Testing six moments of two qubits

X, Y, Z are Pauli matrices. Does any state have these means?
  (a) ⟨X₁⟩ = 0, ⟨X₂⟩ = 0.6, ⟨Z₂⟩ = −0.1, ⟨X₁X₂⟩ = −0.4, ⟨Z₁X₂⟩ = −1, ⟨Z₁Z₂⟩ = −0.1
  (b) ⟨X₁⟩ = 0.2, ⟨X₂⟩ = 0.6, ⟨Z₂⟩ = 0.3, ⟨X₁X₂⟩ = 0, ⟨Z₁X₂⟩ = −1, ⟨Z₁Z₂⟩ = −0.1
  (c) ⟨X₁⟩ = 0, ⟨X₂⟩ = 0.6, ⟨Z₂⟩ = 0.2, ⟨X₁X₂⟩ = 0.1, ⟨Z₁X₂⟩ = −1, ⟨Z₁Z₂⟩ = 0
  (d) ⟨X₁⟩ = −0.8, ⟨X₂⟩ = 0.2, ⟨Z₂⟩ = 0.7, ⟨X₁X₂⟩ = 0, ⟨Z₁X₂⟩ = 0.7, ⟨Z₁Z₂⟩ = 0

(a) For A = x₁·Z₁ + x₂·X₂ + x₃·Z₂ + x₄·X₁Z₂ + x₅·iY₂ with real x, every state has ⟨A†A⟩ = xᵀMx ≥ 0. Here Mᵢⱼ is the real part of ⟨Oᵢ†Oⱼ⟩, for the operators O in A:
  M₁₁ = 1; M₁₂ = ⟨Z₁X₂⟩; M₁₃ = ⟨Z₁Z₂⟩; M₁₄ = 0; M₁₅ = 0
  M₂₂ = 1; M₂₃ = 0; M₂₄ = 0; M₂₅ = −⟨Z₂⟩
  M₃₃ = 1; M₃₄ = ⟨X₁⟩; M₃₅ = ⟨X₂⟩
  M₄₄ = 1; M₄₅ = ⟨X₁X₂⟩
  M₅₅ = 1
With the given numbers, M = [[1, −1, −0.1, 0, 0], [−1, 1, 0, 0, 0.1], [−0.1, 0, 1, 0, 0.6], [0, 0, 0, 1, −0.4], [0, 0.1, 0.6, −0.4, 1]]. No principal 2 × 2 minor is negative. Completing squares,
  10xᵀMx = (2/5)(5x₄ − 2x₅)² + (1/10)(10x₁ − 10x₂ − x₃)² + (1/210)(5x₂ + 30x₃ + 42x₅)² + (3/9170)(−40x₂ + 131x₃)² − (505/786)x₂².

The squared forms are independent, so a negative coefficient makes xᵀMx negative for some x, and no state has these means. For example, A = 3Z₁ + 3X₂ + Z₂ − iY₂ demands 20 + 18⟨Z₁X₂⟩ + 6⟨Z₁Z₂⟩ + 6⟨Z₂⟩ − 2⟨X₂⟩ ≥ 0, but 20 + 18·(−1) + 6·(−0.1) + 6·(−0.1) − 2·0.6 = −0.4.

(b) With the given numbers, M = [[1, −1, −0.1, 0, 0], [−1, 1, 0, 0, −0.3], [−0.1, 0, 1, 0.2, 0.6], [0, 0, 0.2, 1, 0], [0, −0.3, 0.6, 0, 1]]. Completing squares,
  10xᵀMx = (2/5)(x₃ + 5x₄)² + (1/10)(10x₁ − 10x₂ − x₃)² + (1/10)(−3x₂ + 6x₃ + 10x₅)² + (1/590)(8x₂ + 59x₃)² − (119/118)x₂².

No state has these means: A = 2Z₁ + 2X₂ + iY₂ demands 9 + 8⟨Z₁X₂⟩ − 4⟨Z₂⟩ ≥ 0, but 9 + 8·(−1) − 4·0.3 = −0.2.

(c) With the given numbers, M = [[1, −1, 0, 0, 0], [−1, 1, 0, 0, −0.2], [0, 0, 1, 0, 0.6], [0, 0, 0, 1, 0.1], [0, −0.2, 0.6, 0.1, 1]]. Completing squares,
  10xᵀMx = 10(x₁ − x₂)² + (2/5)(5x₃ + 3x₅)² + (1/10)(10x₄ + x₅)² + (1/630)(−20x₂ + 63x₅)² − (40/63)x₂².

No state has these means: A = 3Z₁ + 3X₂ − Z₂ + iY₂ demands 20 + 18⟨Z₁X₂⟩ − 6⟨Z₁Z₂⟩ − 6⟨Z₂⟩ − 2⟨X₂⟩ ≥ 0, but 20 + 18·(−1) − 6·0.2 − 2·0.6 = −0.4.

(d) With the given numbers, M = [[1, 0.7, 0, 0, 0], [0.7, 1, 0, 0, −0.7], [0, 0, 1, −0.8, 0.2], [0, 0, −0.8, 1, 0], [0, −0.7, 0.2, 0, 1]]. Completing squares,
  10xᵀMx = (2/5)(−4x₃ + 5x₄)² + (2/45)(9x₃ + 5x₅)² + (1/10)(10x₁ + 7x₂)² + (1/510)(51x₂ − 70x₅)² − (110/153)x₅².

No state has these means: A = 2Z₁ − 3X₂ + Z₂ + X₁Z₂ − 2iY₂ demands 19 − 12⟨Z₁X₂⟩ + 4⟨Z₁Z₂⟩ − 12⟨Z₂⟩ + 2⟨X₁⟩ − 4⟨X₂⟩ − 4⟨X₁X₂⟩ ≥ 0, but 19 − 12·0.7 − 12·0.7 + 2·(−0.8) − 4·0.2 = −0.2.